Casimir bounds for Mn₉ as a 9-site fragment of the triangular lattice

All 9 sites are Mn²⁺ (s = 5/2). H = Σ J Sᵢ·Sⱼ over 13 bonds (model values, cm⁻¹):
J = 4 on 1–2, 1–5, 2–3, 2–5, 2–6, 3–4, 3–6, 3–7, 4–7, 5–6, 5–8, 6–7, 7–9
Bound E₀, the lowest of its 1.0×10⁷ energies, by splitting H into solvable pieces.

Bounds, including those in the coupled state's steps, are rounded outwards (lower ones down, upper ones up). Gaps, the slack and its shares come from the printed numbers.

If H is a sum of pieces, E₀ is at least the sum of their lowest eigenvalues. S(A) sums the spins on the sites A, so S(A)² = Σ s(s+1) + 2Σ Sᵢ·Sⱼ. Two such spins of sizes a and b, coupled to c (written a ⊗ b → c), have S(A)·S(B) = [c(c+1) − a(a+1) − b(b+1)]/2. Images are under (1 4)(2 3)(5 7)(8 9).

Minimizing each bond, E₀ ≥ −13×4×(5/2)×(5/2 + 1) = −455. That would need S₂·S(1,3,5,6) = −4×8.75 = −35, below its minimum −27.5.

A star is a site with some of its neighbours. A linear program shares the couplings among stars:
  4 S₅·S(1,2,6,8) ≥ −4×(5/2)×(10 + 1) = −110; likewise S₇·S(3,4,6,9)
  2 S₂·S(1,3,6) ≥ −2×(5/2)×(15/2 + 1) = −42.5; likewise S₃·S(2,4,6)
  2 S₂·S(1,6) ≥ −2×(5/2)×(5 + 1) = −30; likewise S₃·S(4,6)
Pairs in several pieces get their full J: 2×2 = 4 on 1–2, 2–3, 2–6 (and pairs equivalent by symmetry). So E₀ ≥ −2×110 − 2×42.5 − 2×30 = −365. No weights do better: ⟨Sᵢ·Sⱼ⟩ = −7.5 on 1–2, 2–6, 3–4, 3–6; −6.25 on 1–5, 2–3, 2–5, 3–7, 4–7, 5–6, 6–7; −8.75 on 5–8, 7–9 obeys all such inequalities at this energy. But it makes S(2,3,6)² = 26.25 + 2×(−6.25 − 2×7.5) = −16.25, below its minimum 0.75.

Adding triangles:
  2 S(1,2,5)² ≥ 2×(1/2)×(3/2) = 1.5; likewise S(3,4,7)²
  2 S(2,3,6)² ≥ 2×(1/2)×(3/2) = 1.5
  4 S₅·S(6,8) ≥ −4×(5/2)×(5 + 1) = −60; likewise S₇·S(6,9)
Subtract the squares' s(s+1) terms, 18×8.75 = 157.5. So E₀ ≥ 2×1.5 + 1.5 − 2×60 − 157.5 = −273. Bicliques such as S(1,6)·S(2,5) gain nothing.

S(A)², S(B)² and S(A)·S(B) commute, so mixed pieces are solvable too, bonded or not:
  (117/100) S(2,3)·S(1,4,6) + 2 S(2,3)² + (1/8) S(1,4,6)² is least at 2 ⊗ 15/2 → 11/2: (117/100)×(−17) + 2×6 + (1/8)×(255/4) = 63/800
  4 S₅·S(1,2,6,8) + (143/200) S(1,2,6,8)² is least at 5/2 ⊗ 6 → 7/2: 4×(−35/2) + (143/200)×42 = −3997/100 [2 images]
  −(19/100) S₁·S(3,4,6) + (11/200) S(3,4,6)² is least at 5/2 ⊗ 7/2 → 6: −(19/100)×(35/4) + (11/200)×(63/4) = −637/800 [2 images]
  −(143/100) S₈·S(1,2,6) + (2/5) S(1,2,6)² is least at 5/2 ⊗ 7/2 → 6: −(143/100)×(35/4) + (2/5)×(63/4) = −497/80 [2 images]
  −(39/100) S₁·S(3,4) + (49/200) S(3,4)² is least at 5/2 ⊗ 1 → 7/2: −(39/100)×(5/2) + (49/200)×2 = −97/200 [2 images]
  −(59/100) S₁·S(3,6) + (49/200) S(3,6)² is least at 5/2 ⊗ 3 → 11/2: −(59/100)×(15/2) + (49/200)×12 = −297/200 [2 images]
  −(181/100) S₆·S(1,4) + (91/200) S(1,4)² is least at 5/2 ⊗ 4 → 13/2: −(181/100)×10 + (91/200)×20 = −9
Pairs in several pieces get their full J: 143/100 + 117/100 + 4/5 + 49/100 + 11/100 = 4 on 1–2, 2–6; 117/100 − 19/100 − 39/100 − 59/100 = 0 on 1–3; 91/100 + 1/4 − 2×19/100 − 2×39/100 = 0 on 1–4; 143/100 + 4/5 + 1/4 + 11/100 − 19/100 − 59/100 − 181/100 = 0 on 1–6; 143/100 − 143/100 = 0 on 1–8, 2–8, 6–8 (and pairs equivalent by symmetry). Subtract the squares' s(s+1) terms, (3139/200)×(35/4) = 21973/160. So E₀ ≥ 63/800 − 2×3997/100 − 2×637/800 − 2×497/80 − 2×97/200 − 2×297/200 − 9 − 21973/160 = −4883/20.

Any state's mean energy bounds E₀ from above. A collinear state with 2, 5, 7 down frustrates 2–5, 3–4, 3–6 and gives −10×25 + 3×25 = −175. In a coupled state Sᵢ acts as gᵢS(A) (projection theorem), with g = 1 at first. Joining A to B adds the energy K times the product S(A)·S(B), where K = Σ J gᵢgⱼ over the bonds between them:
  Align S(6,9) to 5: g = 1/2.
  S₃ with S₄, 5/2 ⊗ 5/2 → 2: product (6 − 8.75 − 8.75)/2 = −5.75, K = 4, energy −23; g scales by 1/2 and 1/2.
  S(3,4) with S(6,9), 2 ⊗ 5 → 7: product (56 − 6 − 30)/2 = 10, K = 4×(1/2)×(1/2) = 1, energy 10; g scales by (6 + 10)/56 = 2/7 and 5/7.
  S(3,4,6,9) with S₇, 7 ⊗ 5/2 → 9/2: product (24.75 − 56 − 8.75)/2 = −20, K = 2×4×(1/7) + 2×4×(5/14) = 4, energy −80; g scales by (56 − 20)/24.75 = 16/11 and −5/11.
  S₁ with S(3,4,6,7,9), 5/2 ⊗ 9/2 → 7: product (56 − 8.75 − 24.75)/2 = 11.25, K = 0, energy 0; g scales by (8.75 + 11.25)/56 = 5/14 and 9/14.
  S(1,3,4,6,7,9) with S₂, 7 ⊗ 5/2 → 9/2: product (24.75 − 56 − 8.75)/2 = −20, K = 4×(5/14) + 4×(72/539) + 4×(180/539) = 254/77, energy −5080/77; g scales by (56 − 20)/24.75 = 16/11 and −5/11.
  S(1,2,3,4,6,7,9) with S₈, 9/2 ⊗ 5/2 → 7: product (56 − 24.75 − 8.75)/2 = 11.25, K = 0, energy 0; g scales by (24.75 + 11.25)/56 = 9/14 and 5/14.
  S(1,2,3,4,6,7,8,9) with S₅, 7 ⊗ 5/2 → 9/2: product (24.75 − 56 − 8.75)/2 = −20, K = 4×(180/539) + 4×(−45/154) + 4×(12960/41503) + 4×(5/14) > 2.8446, energy < −56.89.
So E₀ ≤ −23 + 10 − 80 − 5080/77 − 56.89 < −215.86, with S = 9/2.

method | certified E₀ | relative gap to −235.78
13 bonds | ≥ −455.00 | 93%
+ 57 stars | ≥ −365.00 | 55%
+ 5 triangles | ≥ −273.00 | 16%
+ 4 bicliques | ≥ −273.00 | 16%
12 pieces as above | ≥ −244.15 | 3.5%
best mixed pieces found (0.6 s) | ≥ −244.06 | 3.5%
SDP, ⟨O†O⟩ ≥ 0 for O linear in the spins (20 moments, <0.1 s) | ≥ −285.60 | 21%
SDP, O quadratic (366 moments, 0.2 s) | ≥ −238.49 | 1.1%
collinear | ≤ −175.00 | 26%
coupled | ≤ −215.86 | 8.4%
matrix-product state (80 multiplets kept, S = 9/2, 2 s) | ≤ −235.78 | 0

Uncertified ⟨Sᵢ·Sⱼ⟩, averaged over images, in the matrix-product state (coupled state in brackets): −6.45 (−6.45) on 1–2, −4.88 (−4.77) on 1–5, −4.79 (−2.67) on 2–3, 1.15 (1.49) on 2–5, −2.98 (−2.09) on 2–6, −6.47 (−6.69) on 5–6, −7.44 (−7.14) on 5–8. The last split's slack, −235.78 + 244.15 = 8.37, divides among its pieces by how far their means in that state (from unrounded correlations) exceed their minima:
piece | mean | minimum | share with images
1.17 S(2,3)·S(1,4,6) + 2 S(2,3)² + 0.125 S(1,4,6)² | 2.24 | 63/800 | 26%
4 S₅·S(1,2,6,8) + 0.715 S(1,2,6,8)² | −39.01 | −39.97 | 23%
−0.59 S₁·S(3,6) + 0.245 S(3,6)² | −0.71 | −1.485 | 19%
−1.43 S₈·S(1,2,6) + 0.4 S(1,2,6)² | −5.66 | −6.2125 | 13%
−0.39 S₁·S(3,4) + 0.245 S(3,4)² | −0.10 | −0.485 | 9%
−1.81 S₆·S(1,4) + 0.455 S(1,4)² | −8.51 | −9 | 6%
−0.19 S₁·S(3,4,6) + 0.055 S(3,4,6)² | −0.60 | −637/800 | 5%
Rounding makes the shares total 101%.